Closed-walk bounds for the Γ-matrix Kitaev model on a modulated diamond lattice, K = (3, 1)

Spins 3/2, each with five anticommuting Hermitian matrices Γ that square to 1, sit on an infinite diamond lattice with a periodic pattern of couplings. Its 3D cell has eight sites (A1 to A4, B, C1 to C3), and B(0,−1,0) is B shifted by (0,−1,0) cells. Each cell's 16 bonds form two symmetry classes:
class 1, K₁ = 3: A1–B, A2–B, A3–B(0,−1,0), A4–B (making four-arm stars)
class 2, K₂ = 1: A1–C1, A1–C2(1,0,1), A1–C3(1,0,0), A2–C1(0,0,−1), A2–C2, A2–C3, A3–C1, A3–C2(0,−1,1), A3–C3, A4–C1(0,1,−1), A4–C2(1,0,0), A4–C3(1,1,0) (making a connected net)
A site uses a different Γ for each of its bonds in H = Σ K ΓᵢΓⱼ. Bound the ground-state energy per site, e, without assuming a flux sector.

Bounds are rounded outwards (lower ones down, upper ones up). Gaps come from the printed bounds.

Kitaev's mapping turns H into free Majorana fermions with conserved bond signs uᵢⱼ = −uⱼᵢ = ±1. For the best signs, e = −⟨|ε|⟩/2, averaged over the eigenvalues ε of Mᵢⱼ = iKuᵢⱼ. Row sums show |ε| ≤ 12. The moments μₙ = ⟨εⁿ⟩ count closed walks, and odd loops cancel against their reverses. Let w₁, w₂, w₃, w₄, w₅, w₆ be the mean product of iu around these loops, from −1 (π flux) to 1:
w₁: A1–B–A2–C3–A3–C1, twelve hexagons a cell
w₂: A2–C3–A4(−1,−1,0)–C2(0,−1,0)–A3(0,0,−1)–C1(0,0,−1), four hexagons a cell
w₃: A1–B–A2–C3–A3–B(0,−1,0)–A4(0,−1,0)–C3(1,0,0), six octagons a cell
w₄: A2–B–A3(0,1,0)–C2(0,0,1)–A2(0,0,1)–C1–A3–C3, twelve octagons a cell
w₅: A1–C1–A3–C3–A2–C1(0,0,−1)–A4(0,−1,0)–C3(1,0,0), three octagons a cell
w₆: A1–C1–A4(0,−1,1)–C3(1,0,1)–A2(1,0,1)–C1(1,0,0)–A3(1,0,0)–C3(1,0,0), three octagons a cell
With ΣK² = 12 at A1, 36 at B and 4 at C1,
  μ₂ = 12
  μ₄ = 396
  μ₆ = 15192 + 162w₁ + 6w₂
  μ₈ = 595980 + 12528w₁ + 336w₂ + 972w₃ + 216w₄ + 6w₅ + 6w₆
  μ₁₀ = 23492232 + 765450w₁ + 19230w₂ + 106920w₃ + 19440w₄ + 420w₅ + 420w₆ + 14880v
where −1 ≤ v ≤ 1 averages the 192 further loops a cell that 10 steps can trace.

Cauchy–Schwarz gives e ≥ −√μ₂/2 ≥ −1.7321. An even polynomial that touches t = |ε| from above at 2 and 6 uses more:
  10944 + 3760t² − 92t⁴ + t⁶ − 12288t = (t − 2)²(t − 6)²(76 + 16t + t²) ≥ 0.
Averaging gives 12288⟨|ε|⟩ ≤ 34824 + 162w₁ + 6w₂, which is at most 34992, at w₁ = 1 and w₂ = 1. So e ≥ −729/512 > −1.4239.

For a trial sector, take u = 1 along each bond as listed, but −1 on A2–B, A1–C3(1,0,0), A3–C1 and A4–C2(1,0,0), repeated in every cell. Then w₁ = 1, w₂ = 1, w₃ = 1, w₄ = 1, w₅ = 1 and w₆ = 1, and this sector has μ₄ = 396 and μ₆ = 15360. Hölder's inequality gives e ≤ −√(μ₂³/μ₄)/2 ≤ −1.0444, and polynomials under |ε| of degree 8, 12 and 32 give −1.2849, −1.3260 and −1.3673. An uncertified band sum is −1.3741.

Any even polynomial above |ε| on [0, 12] bounds e from below once every loop is given its worst flux. A linear program picks one of each degree, and Sturm's theorem checks it. The last two columns describe the uncertified optimum, and like the gap they use the loop relations.
degree | loop types | e ≥ | with loop relations | relative gap to −1.3673 | touches at t | w₁, w₂, w₃, w₄
2 | 0 | −1.7321 | −1.7321 | 27% | 3.5 | –
4 | 0 | −1.6513 | −1.6513 | 21% | 3.2, 12.0 | –
6 | 2 | −1.4142 | −1.4142 | 3.4% | 1.7, 6.3 | 1, 1
8 | 6 | −1.4129 | −1.4121 | 3.3% | 1.7, 6.3, 12.0 | 1, 1, 1, 1
10 | 16 | −1.4058 | −1.4013 | 2.5% | 1.5, 4.4, 6.3 | 1, 1, 1, 1
12 | 63 | −1.4051 | −1.3997 | 2.4% | 1.5, 4.1, 6.3, 12.0 | 1, 1, 1, 1
14 | 315 | −1.4020 | −1.3835 | 1.2% | 1.1, 2.3, 6.1, 6.6 | 1, 1, 1, 1
Two loops of type 1 merge into one of type 3, whose sign is their product. That relation requires 2w₁ − w₃ ≤ 1. Without the relations, the optimum at degree 8 has w₁ = 1 and w₃ = −1, which makes the left side 3.

The best lower bound is the table's entry for degree 14 with loop relations, from a separate polynomial that isn't printed. So −1.3835 ≤ e ≤ −1.3673. At degree 14 with the loop relations, w₁ ≤ −0.2 would force e ≥ −1.3671, so over 40% of those hexagons have zero flux. The 0.0162 between the bounds is too wide for this energy argument to fix the sign of w₁, w₂ or w₃. Only w₁, w₂ and w₃ were tested in this way.